Weighted clusters for a compass-type model on the square-kagome lattice, K = (1, 1, 1)

Spins 1/2 with Pauli matrices σ = (X, Y, Z) sit on the infinite square-kagome lattice (corner-sharing triangles around squares and octagons). Its 2D cell has six sites (A1, A2, B1, B2, C1, C2), and B2(0,1) is B2 shifted by (0,1) cells. Each cell's twelve bonds form three symmetry classes:
class 1, K₁ = 1: x-bonds A1–B1, A2–B1; y-bonds A1–B2(0,1), A2–B2(1,0) (making chains)
class 2, K₂ = 1: x-bonds A1–C1, A2–C2; y-bonds A1–C2(0,1), A2–C1(1,0) (making chains)
class 3, K₃ = 1: x-bonds B2–C1, B2–C2; y-bonds B1–C1, B1–C2 (making squares)
H = Σ K σᵞᵢσᵞⱼ counts each bond once. Here γ is the bond's own axis. Bound the ground-state energy per site, e.

Bounds are rounded outwards (lower ones down, upper ones up). Gaps and percentages come from the printed numbers.

Let k₁, k₂, k₃ be the means of ⟨σᵞσᵞ⟩ over each class. Then e = (2/3)k₁ + (2/3)k₂ + (2/3)k₃. A symmetry that permutes the bonds' axes permutes X, Y and Z with them, by a rotation that includes time reversal if the permutation is odd. A site's half of its bonds splits by axis into anticommuting sums, with norms (1, 1) at A1, (1, 1) at B1 and (1, 1) at C1. Their squares add, so e ≥ −(1/3)√(1² + 1²) − (1/3)√(1² + 1²) − (1/3)√(1² + 1²) ≥ −1.4143.

Any state bounds e from above. These repeat a unit along the given cell vectors, perhaps with commuting or disjoint gates on top, so that interval arithmetic can evaluate them on the infinite lattice.
optimized unit | repeated by | e ≤
six unentangled spins | (1,0) (0,1) | −1 + 10⁻⁶
six spins with 12 commuting gates exp(−iθSᶻSᶻ), one a bond, in local axes | (1,0) (0,1) | −1.1256
one 12-site cluster | (1,0) (0,2) | −1.1407
one 12-site cluster joined by two 4-site gates | (1,0) (0,2) | −1.1426

For Anderson's cluster bound, spread one cell's total couplings, 4 for k₁, 4 for k₂ and 4 for k₃, over the matching terms in a cluster, to make an operator W. Averaged over its symmetry copies, ⟨W⟩ = 6e in the ground state, so e ≥ λ/6 for its lowest eigenvalue λ. The weights can be tuned, and other terms added with weights that cancel over equivalent places, since neither changes that average. These are five of 46 clusters tried with tuned weights, each the best trade-off of bound and simplicity in its size range, except III, picked as a weaker contrast:
I, C1 with its four neighbours: C1, B1, B2, A1, A2(−1,0)
II, C1 with its four neighbours and two further sites: C1, B1, B2, A1, A2(−1,0), B1(−1,0), B2(0,1)
III, a class-3 square with its four neighbours: B1, C1, B2, C2, A1, A2, A1(0,−1), A2(−1,0)
IV, C1 with its four neighbours and four further sites: C1, B1, B2, A1, A2(−1,0), A2, A1(0,−1), B1(−1,0), B2(0,1)
V, A1 with its four neighbours and six further sites: A1, B1, B2(0,1), C1, C2(0,1), B2, B1(0,1), C2, C1(0,1), A2(−1,0), A2(0,1)

The table has certified lower bounds on e, with the number of free weights in brackets. The gap is from a row's best bound to the best trial state's energy, relative to that energy's magnitude, 1.1426.
cluster | sites | bonds by class | equal weights | tuned weights | added pair terms | added four-site terms | gap | seconds
I | 5 | 2+2+2 | −1.3322 | none free | none free | none free | 17% | <0.1
II | 7 | 4+2+2 | −1.2473 | −1.2473 (1) | −1.2473 (4) | none free | 9.2% | 0.1
III | 8 | 4+4+4 | −1.3193 | none free | none free | none free | 15% | 0.1
IV | 9 | 6+2+2 | −1.2377 | −1.2344 (2) | −1.2322 (13) | not run | 7.8% | 0.4
V | 11 | 4+4+8 | −1.2683 | −1.2130 (5) | −1.1879 (24) | not run | 4.0% | 6
On V, tuned weights close 44% of the gap from −1.2683 and added pair terms 20%. The 7 sites of II beat the 8 of III by 0.072.

Number the sites of V from 1 to 11. Each row's terms share its weight evenly.
for | terms | equal weight | mean in a ground state of that W | tuned weight
k₁ | 1–2, 1–3 | 2 | −0.573 | 3.5
k₁ | 6–10, 7–11 | 2 | −0.872 | 0.5
k₂ | 1–4, 1–5 | 2 | −0.491 | 2.8
k₂ | 4–10, 5–11 | 2 | −0.814 | 1.2
k₃ | 2–4, 3–5 | 1 | −0.668 | 1.5
k₃ | 2–8, 3–9 | 1 | −0.702 | 1.1
k₃ | 4–6, 5–7 | 1 | −0.322 | 0.9
k₃ | 6–8, 7–9 | 1 | −0.416 | 0.5
Equal weights let k₃ be −0.702 on 2–8 but −0.322 on the equivalent 4–6. Tuning gives these two terms the weights 0.55 and 0.45, and both means become −0.578 in a mixture of the tuned W's lowest states. With these rounded weights, interval Cholesky factorization proves W ≥ −7.2785, so e ≥ −1.2131. The table's −1.2130 comes from a separate certificate, with the weights tuned to seven decimals.

That optimum still tells apart operators that the lattice makes equivalent. Added terms equalize the set below, the best of up to four tried, using three of the 19 further free weights.
added terms | mean beforehand | weight
X₂X₄, Y₃Y₅ | 0.682 | 1.14
X₂X₈, Y₃Y₉ | 0.505 | −0.67
X₅X₇, Y₄Y₆ | 0.495 | −0.16
X₇X₉, Y₆Y₈ | 0.637 | −0.31
The eight earlier weights are now 3.86, 0.14, 3.47, 0.53, 2.73, 0.29, 0.97, 0.01. With this rounding, W ≥ −7.1735, so e ≥ −1.1956, a gain of 0.0175. The table's −1.1879 comes from a separate certificate, with all 24 free weights tuned to seven decimals.

The best lower bound is the table's entry for V with added pair terms, whose certificate isn't printed. So −1.1879 ≤ e ≤ −1.1426, which is 0.1426 to 0.1879 below the unentangled state's −1. Diagonalizing 12 sites with periods (1,1) (1,−1) gives an uncertified −1.1779.
uncertified mean | optimum of cluster V | best trial state | difference × coefficient in e
k₁ | −0.6140 | −0.5767 | 0.0249
k₂ | −0.5798 | −0.5690 | 0.0072
k₃ | −0.5879 | −0.5682 | 0.0131
The last column adds up to 0.0452, which differs from cluster V's gap of 0.0453 owing to rounding.

Retuning cluster V, without added terms, at other values of K₂ gives these bounds, beside its uncertified means:
K₂ | e ≥ | k₁ | k₂ | k₃
0.25 | −0.9195 | −0.64 | −0.54 | −0.60
0.5 | −1.0137 | −0.64 | −0.58 | −0.59
0.75 | −1.1123 | −0.64 | −0.60 | −0.58
1.25 | −1.3151 | −0.63 | −0.62 | −0.57
1.5 | −1.4182 | −0.62 | −0.62 | −0.57
2 | −1.6264 | −0.62 | −0.63 | −0.57
Used as a trial state at another K₂, the original ground state has energy e + ((2/3)k₂)(K₂ − 1), which can't be below that row's bound. Since e ≤ −1.1426, K₂ = 2 gives k₂ ≥ (−1.6264 + 1.1426)/(2/3) ≥ −0.726 and K₂ = 0.25 gives k₂ ≤ (−0.9195 + 1.1426)/(−0.5) ≤ −0.446.